Building the Kantorovich potential of four electrons on 8 sites of a triangular lattice

A finite lattice model has four electrons, at most one per site. Along two unit vectors at 60°, the sites are A (1,0), B (2,0), C (3,0), D (0,1), E (1,1), F (2,1), G (3,1), H (1,2):

   A B C
  D E F G
     H

The gate-screened pair energy 120(1/r − 1/√(r² + 36)) is rounded to w = 100, 50, 41, 27, 22 at squared distances r² = 1, 3, 4, 7, 9. The mean occupations are ρ = A 0.6, B 0.6, C 0.2, D 0.6, E 0.8, F 0.4, G 0.2, H 0.6. A plan is a mixture of configurations (lists of occupied sites) with these means, and V is the least mean repulsion of any plan. No quantum state with these occupations has less.

The pair energies are
    B   C   D   E   F   G   H
A 100  41 100 100  50  27  41
B     100  50 100 100  50  50
C          27  50 100 100  41
D             100  41  22  50
E                 100  41 100
F                     100 100
G                          50

Given any potential u on the sites, call a configuration's repulsion minus its sum of u its net energy. If c is the lowest of the 70 net energies, averaging gives V ≥ c + Σ u_i ρ_i. Start from the Hartree potential Σ_{j≠i} w_ij ρ_j, rounded: u = A 258, B 270, C 225, D 226, E 298, F 295, G 182, H 223. The lowest is ACDF, with c = 359 − 258 − 225 − 226 − 295 = −645, so V ≥ −645 + 1024 = 379.

If every lowest configuration has at most k electrons in a set S, but ρ(S) > k, raising u on S by δ gains δ(ρ(S) − k), until a fuller configuration ties. Each step scans many sets for an S with a large gain. It lists the configurations that are lowest, then one that ties with them soonest and its present net energy.
1. S = ABDE has ρ = 2.6 but gets 2 from ACDF. BDEG has 3 there, at 363 − 270 − 226 − 298 − 182 = −613, so δ = 32. Now u = (290, 302, 225, 258, 330, 295, 182, 223), c = −709, V ≥ 398.2.
2. S = ABEH has ρ = 2.6 but gets at most 2 from ACDF, BDEG. ACEH has 3 there, at 373 − 290 − 225 − 330 − 223 = −695, so δ = 14. Now u = (304, 316, 225, 258, 344, 295, 182, 237), c = −737, V ≥ 406.6.
3. S = BEFH has ρ = 2.4 but gets 2 from ACEH, BDEG. BDEF has 3 there, at 491 − 316 − 258 − 344 − 295 = −722, so δ = 15. Now u = (304, 331, 225, 258, 359, 310, 182, 252), c = −767, V ≥ 412.6.
4. S = ADEFGH has ρ = 3.2 but gets 3 from ACEH, BDEF, BDEG. ADFH has 4 there, at 382 − 304 − 258 − 310 − 252 = −742, so δ = 25. Now u = (329, 331, 225, 283, 384, 335, 207, 277), c = −842, V ≥ 417.6.
5. S = ABDEH has ρ = 3.2 but gets 3 from ACEH, ADFH, BDEF, BDEG. ABEH has 4 there, at 491 − 329 − 331 − 384 − 277 = −830, so δ = 12. Now u = (341, 343, 225, 295, 396, 335, 207, 289), c = −878, V ≥ 420.

The lowest configurations can now be mixed into ρ, and such a plan attains the bound:
probability | configuration | repulsion | sum of u
0.2 | ABEH | 100 + 100 + 41 + 100 + 50 + 100 = 491 | 1369
0.2 | ACEH | 41 + 100 + 41 + 50 + 41 + 100 = 373 | 1251
0.2 | ADFH | 100 + 50 + 41 + 41 + 50 + 100 = 382 | 1260
0.2 | BDEF | 50 + 100 + 100 + 100 + 41 + 100 = 491 | 1369
0.2 | BDEG | 50 + 100 + 50 + 100 + 22 + 41 = 363 | 1241
Hence V = 0.2·491 + 0.2·373 + 0.2·382 + 0.2·491 + 0.2·363 = 420, which is 92.12 below the mean field, Σ_{i<j} w_ij ρ_i ρ_j = 512.12. Relative to that 92.12, the gap was 45% initially, 24% after step 1, 8.0% after step 3 and 2.6% after step 4.

A state with this density exceeds V by its mean net energy above c. The next configurations are ABDH (1 above), ADEF (2 above), AEGH (4 above), ABDF (5 above), BDEH (5 above) and BDFH (7 above). So any state with this density, quantum or classical, whose repulsion is at most 420.1 has at least 90% of its probability on the five lowest ones.